Certifying the spin gap of an acyclic C₁₂H₁₄ anion in the Hubbard model

The neutral parent is C₁₂H₁₄, with the SMILES [CH2]C=CC(C=C([CH2])C=C)=CC=C. Its 12 carbons, numbered in that order, have one π orbital each, and the 11 bonds are 1–2–…–7, 8–9, 10–11–12, 4–10 and 6–8. The Hamiltonian is H = −t Σ hᵢⱼ + U Σ nᵢ↑nᵢ↓, where hᵢⱼ = Σσ (c†ᵢσ cⱼσ + h.c.) hops along a bond. Here t = 1 and U = 4, so energies are in units of t.

For 13 π electrons in this finite lattice model, E(S) is the lowest energy with total spin S. Which spin lies lowest, and by how much?

Bounds are rounded outwards (lower ones down, upper ones up). Gaps and ratios come from the rounded numbers.

The Hückel levels are ±2.136, ±1.732, ±1.414, ±1, ±0.662 and 0 (twice), so 13 free electrons leave an open shell, with three in the two orbitals at 0. That level is spanned by |1⟩ − |3⟩ + |5⟩ − |7⟩ and |1⟩ − |3⟩ + |10⟩ − |12⟩. The table has the first four of the six possible spins.

S | multiplets | free electrons | E(S) ≤ (Lanczos vector)
1/2 | 339,768 | −13.89 | −3.470
3/2 | 283,140 | −13.23 | −3.217
5/2 | 94,380 | −11.56 | −2.485
7/2 | 13,728 | −9.15 | −1.314

The trial states suggest Δ = E(3/2) − E(1/2) ≈ 0.253, but a positive lower bound on Δ needs a lower bound on E(3/2) above −3.470. We minimize ⟨H⟩ over moments for which ⟨A†B⟩ is a positive semidefinite matrix, and verify the dual solution in interval arithmetic. The sector enters as ⟨A†Z⟩ = 0 for Z = Σnᵢ − 13 and the total Sᶻ − S and S⁺, which annihilate a multiplet's top state. Moments are averaged over the symmetry (1↔12, 2↔11, 3↔10). Rung 0 draws A and B from 1, cᵢσ, nᵢ, nᵢ↑nᵢ↓, cᵢ↑cᵢ↓ and the spins Sᵢ, and each later rung adds a family, all together with adjoints, spin-rotated images and i ↔ j.

rung | added | moments | seconds | E(1/2) ≥ | E(3/2) ≥ | Δ ≥ | Δ ≤
0 | – | 564 and 564 | 1.1 | −9.889 | −9.227 | −5.757 | 6.672
1 | nᵢ↓cᵢ↑ on the 12 atoms | 810 and 810 | 1.8 | −4.745 | −4.386 | −0.916 | 1.528
2 | Sᶻᵢcⱼ↑ + S⁻ᵢcⱼ↓ on the 11 bonds | 1605 and 1605 | 8.2 | −4.101 | −3.743 | −0.273 | 0.884
3 | Sᶻᵢcₖ↑ + S⁻ᵢcₖ↓ on the 12 pairs i, k two bonds apart | 3028 and 3028 | 42 | −3.900 | −3.638 | −0.168 | 0.683
4 | c†ᵢσ cⱼσ′ and cᵢσ cⱼσ′ on the 11 bonds | 4031 and 4031 | 99 | −3.888 | −3.608 | −0.138 | 0.671

No rung proves Δ > 0: the last leaves 0.391 between the bounds on E(3/2), which is 1.5 times the expected gap. The differences of each rung's two lower bounds, 0.359, 0.358, 0.262 and 0.280 from rung 1 on, are only estimates. At rung 2, a rotation-invariant mixture with only ⟨S²⟩ ≥ 15/4 has 817 moments and gives E(3/2) ≥ −4.163, a loss of 0.420. Keeping Sᶻ = 3/2 but dropping the condition on S⁺ gives −3.743, with no loss at these digits.

Some uncertified moments at rung 4, beside the symmetry-averaged trial states', are:

moment | S = 1/2, optimum | S = 1/2, trial | S = 3/2, optimum | S = 3/2, trial
⟨Sᶻ₁⟩ | 0.102 | 0.192 | 0.249 | 0.285
⟨Sᶻ₂⟩ | −0.021 | −0.075 | −0.029 | −0.079
⟨Sᶻ₃⟩ | 0.075 | 0.175 | 0.173 | 0.221
⟨Sᶻ₄⟩ | −0.008 | −0.023 | 0.026 | −0.005
⟨Sᶻ₅⟩ | 0.068 | −0.021 | 0.169 | 0.150
⟨Sᶻ₆⟩ | −0.014 | 0.022 | 0.013 | 0.012
⟨Sᶻ₇⟩ | 0.124 | −0.068 | 0.340 | 0.386
⟨Sᶻ₈⟩ | 0.004 | −0.011 | 0.017 | −0.020
⟨h₁₂⟩ | 1.143 | 1.151 | 1.051 | 1.062
⟨h₂₃⟩ | 1.009 | 0.965 | 1.040 | 1.011
⟨h₃₄⟩ | 0.929 | 0.858 | 0.880 | 0.826
⟨h₄₅⟩ | 0.935 | 1.046 | 0.914 | 0.970
⟨h₅₆⟩ | 0.944 | 0.923 | 0.940 | 1.013
⟨h₆₇⟩ | 1.030 | 1.123 | 0.826 | 0.768
⟨h₆₈⟩ | 0.777 | 0.676 | 0.931 | 0.844
⟨h₈₉⟩ | 1.296 | 1.340 | 1.147 | 1.250
electrons per orbital at −1.000 | 1.802 | 1.775 | 1.800 | 1.778
electrons per orbital at −0.662 | 1.723 | 1.715 | 1.639 | 1.740
electrons per orbital at 0.000 | 1.256 | 1.334 | 1.079 | 1.029
electrons per orbital at 0.662 | 0.465 | 0.433 | 0.803 | 0.978
electrons per orbital at 1.000 | 0.312 | 0.307 | 0.408 | 0.345

For other values of U the first rungs give these lower bounds on Δ.

U | E(1/2) ≤ | E(3/2) ≤ | difference | rung 1 | rung 2
1 | −10.637 | −10.157 | 0.480 | 0.288 | 0.402
2 | −7.863 | −7.493 | 0.370 | −0.198 | 0.133
8 | 2.777 | 2.931 | 0.154 | −1.492 | −0.591
16 | 12.248 | 12.333 | 0.085 | −1.716 | −0.701